The transverse-field Ising model on a polyhedron of 10 triangles, 1 quadrilateral and 1 hexagon, at Γ = 4

With Pauli matrices on 10 sites, H = C − Γ Σ Xᵢ and C = Σ J ZᵢZⱼ over 20 bonds:
J = 1 on 1–2, 1–5, 2–9, 5–7, 7–8, 8–9
J = −1 on 1–4, 2–3, 2–4, 3–4, 3–9, 3–10, 4–5, 4–6, 5–6, 6–7, 6–10, 7–10, 8–10, 9–10
Bound the lowest energy E₀.

Bounds are rounded outwards (lower ones down, upper ones up), and the values g(b) are rounded down before they are summed. Errors come from the printed bounds.

C is least, −12, in 2 configurations, such as {1,8} down, which frustrates 1–4, 2–9, 5–7, 8–10. So −12 − 10×4 = −52 ≤ E₀ ≤ −40, the energy with every X = 1. Give each site half of its bonds' energy, of size at most ½Σ|J|. Xᵢ anticommutes with that, so E₀ ≥ −2×√(4² + 1.5²) − 6×√(4² + 2²) − 2×√(4² + 2.5²) ≥ −44.811.

No off-diagonal element is positive, so E₀ ≥ min Hψ/ψ over configurations, for any ψ > 0 (Barta). Take ψ = r^(C/2) with r = 0.887. If flipping site i raises C by 2bᵢ, then Hψ/ψ = Σ g(bᵢ) with g(b) = −b/2 − 4×0.887ᵇ, which is at least −4.697 at b = 5, −4.477 at 4, −4.292 at 3, −4.148 at 2, −4.048 at 1, −4 at 0, −4.01 at −1, −4.085 at −2, −4.232 at −3, −4.462 at −4, −4.786 at −5. The worst configuration at each value of C:
C | configurations | down spins of the worst | Hψ/ψ
−12 | 2 | {1,8} | 2g(4) + 2g(3) + 4g(2) + 2g(1) ≥ −42.226
−10 | 16 | {1} | g(5) + 2g(4) + g(3) + 2g(2) + g(1) + 2g(0) + g(−1) ≥ −42.297
−8 | 34 | {} | 2g(5) + 2g(4) + 4g(0) + 2g(−1) ≥ −42.368
−6 | 68 | {1,2} | g(5) + g(4) + 3g(2) + g(1) + g(0) + 2g(−1) + g(−2) ≥ −41.771
−4 | 156 | {1,2,5,8} | 2g(4) + g(3) + 2g(2) + g(1) + g(−1) + 2g(−2) + g(−3) ≥ −42.002
−2 | 176 | {1,2,5} | g(5) + 4g(2) + 2g(−1) + 2g(−2) + g(−3) ≥ −41.711
0 | 164 | {4,8} | g(3) + 4g(2) + g(1) + 2g(−2) + g(−3) + g(−5) ≥ −42.12
2 | 152 | {4} | g(5) + 2g(2) + 2g(0) + g(−1) + 2g(−2) + g(−3) + g(−5) ≥ −42.191
4 | 90 | {1,2,5,7,8} | g(4) + g(2) + g(1) + g(0) + 2g(−1) + g(−2) + g(−3) + 2g(−4) ≥ −41.934
6 | 96 | {1,2,3,5,6,7,9} | g(3) + 4g(0) + 2g(−2) + 2g(−3) + g(−5) ≥ −41.712
8 | 58 | {1,2,3,5,6,7,8} | g(2) + 2g(0) + g(−1) + 3g(−2) + 2g(−3) + g(−5) ≥ −41.663
10 | 4 | {3,4,6} | g(1) + 2g(−1) + 4g(−2) + g(−3) + 2g(−4) ≥ −41.564
12 | 8 | {1,2,3,5…9} | 2g(0) + 4g(−2) + 2g(−3) + 2g(−5) ≥ −42.376
So Barta's bound is E₀ ≥ −42.376.

The eigenvector certifies −41.21139 ≤ E₀ ≤ −41.21138. It has mean X ≈ 0.97, and weight ≈ 0.0086 on the 2 minima of C. Optimized Barta and Rayleigh bounds, with sizes counted after symmetry, and errors from that upper end relative to the 1.21138 that it gains below −40:
  log ψ ∝ C (1 parameter): −42.365 (95.2%) and −41.199 (1.0%)
  a weight per bond (6 parameters): −41.914 (58%) and −41.2040 (0.61%)
  + ZᵢZⱼ at distance 2 (13 parameters): −41.301 (7.4%) and −41.21128 (<0.01%)
  + all ZᵢZⱼ (16 parameters): −41.295 (6.9%) and −41.21131 (<0.01%)
  + any function of each bᵢ (24 parameters): −41.229 (1.5%) and −41.21138 (<0.01%)
Minimizing ⟨H⟩ subject only to ⟨O†O⟩ ≥ 0 needs no enumeration. It gives −41.242 (2.5%; 52 moments) with O spanned by 1 and single Paulis, −41.242 (2.5%; 129 moments) with bond ZZ too and −41.21170 (0.026%; 926 moments, 1 s) with all bond strings.

The two simple lower bounds at other fields, each retuned, with wC shared out among the sites and the rest bounded by C's minimum:
Γ | w | anticommutation ≥ | r | Barta ≥ | E₀ ≤
0.25 | 0.1 | −14.02 | 0.5 | −12.60 | −12.16
1 | 0.35 | −20.05 | 0.696 | −16.48 | −14.82
3 | 1 | −36.16 | 0.856 | −33.00 | −31.60
10 | 1 | −102.03 | 0.9516 | −101.03 | −100.49